Lower bounds from spin-reflection positivity for a ring of 6 sites in the Hubbard model

The six sites have one orbital each, and the six bonds are 1–2–3–4–5–6 and 1–6. The Hamiltonian is H = −t Σ hᵢⱼ + U Σ nᵢ↑nᵢ↓, where hᵢⱼ = Σσ (c†ᵢσ cⱼσ + h.c.) hops along a bond. Here t = 1 and U = 4, so energies are in units of t.

E(M) is the lowest energy of this finite lattice model with six electrons and Sᶻ = M, that is, with total spin at least M. We certify these energies and the spin gap.

Bounds are rounded outwards (lower ones down, upper ones up), unless marked ≈. Differences and percentages come from the printed numbers, and errors marked < are rounded up.

Sites 1, 3 and 5 form one sublattice, against three in the other, and we start from half the difference, M = 0. Exchange particles and holes for the down spins, with a sign on one sublattice. A state becomes a 20×20 matrix W, indexed by the occupations a of three up electrons and b of three down holes. H acts as L(W) = TW + WT + D∘W, where T is the spinless hopping, ∘ multiplies entries, and D(a, b) = 12 − 4a·b. The cross term is minus a Gram matrix.

Replacing a Hermitian W by |W| can't raise that term and changes no other, so some lowest state has W₀ ⪰ 0 (Lieb). If W ≻ 0 and L(W) ⪰ eW, then E(0) tr(W₀W) = tr(W₀L(W)) ≥ e tr(W₀W). This matrix form of Barta's bound needs only 20×20 factorizations for 400 amplitudes. The one-electron levels are ±2 and ±1 (twice). W = 1 has L(W) = 2T, so the lowest three give e ≈ 2×(−4.000) = −8.000. The best determinant found gives −2.83632 and a converged Lanczos vector −3.66870. Errors below are measured from the latter, as shares of the correlation energy between the two, 0.83238.

The matrix exp(−βT) is a projected spin-density-wave state, and multiplying its entries by exp(−gD), a Gutzwiller factor, keeps it positive. With tr W² = 1 and δ = 10⁻⁷ added to the diagonal, the largest e and the Rayleigh quotient bracket E(0) (a dash is below −100):

β | g = 0 | g = 0.05 | g = 0.1 | g = 0.2 | g = 0.3
0.3 | [−4.8, −2.82] | [−5.2, −2.5] | [−5.6, −2.2] | [−6.2, −1.6] | [−6.7, −1.1]
0.5 | [−10.2, −3.30] | [−4.18, −3.25] | [−4.57, −3.06] | [−5.4, −2.4] | [−6.1, −1.8]
0.7 | [−30, −3.21] | [−9.4, −3.45] | [−4.07, −3.46] | [−4.8, −3.00] | [−5.6, −2.3]
1.5 | [–, −2.3] | [−32, −2.98] | [−11.9, −3.41] | [−5.6, −3.578] | [−5.6, −3.11]
3 | [–, −2.0] | [−46, −2.73] | [−21, −3.22] | [−15, −3.53] | [−9.8, −3.20]
10 | [–, −2.0] | [−70, −2.72] | [−34, −3.21] | [−16, −3.53] | [−10.3, −3.20]

The best lower bound here, at β = 0.7 and g = 0.1, errs by 48%, and the best upper bound, at β = 1.5 and g = 0.2, by 11%. Lanczos vectors grown from W = 1 needn't be positive, so δ is tuned for their lower bounds.

steps | least eigenvalue of W | δ | E(0) ≥ | error | E(0) ≤ | error
4 | 0.01 | 0.3 | −4.75 | 130% | −3.432 | 28%
8 | 0.02 | 0.01 | −3.78 | 13% | −3.66816 | 0.065%
12 | 0.02 | 3×10⁻⁴ | −3.6706 | 0.23% | −3.66870 | <0.002%

After 16 Lanczos steps, W's eigenvalues begin 0.839, 0.364, 0.179, 0.179 and 0.156. With δ = 10⁻⁷ it proves −3.66871 ≤ E(0) ≤ −3.66870, in <0.01 s. Other sectors go the same way.

M | size of W | free electrons | E(M) ≥ | E(M) ≤ | E(M) − E(M − 1)
0 | 20 | −8.000 | −3.6688 | −3.6687 | –
1 | 15 | −6.000 | −2.8984 | −2.8983 | [0.7703, 0.7705]
2 | 6 | −4.000 | −1.6845 | −1.6844 | [1.2138, 1.2140]
3 | 1 | 0.000 | 0.0000 | 0.0000 | [1.6844, 1.6845]

So the ground state is a singlet, and the lowest state of higher spin is 0.7703 to 0.7705 above it, against 2.000 for free electrons.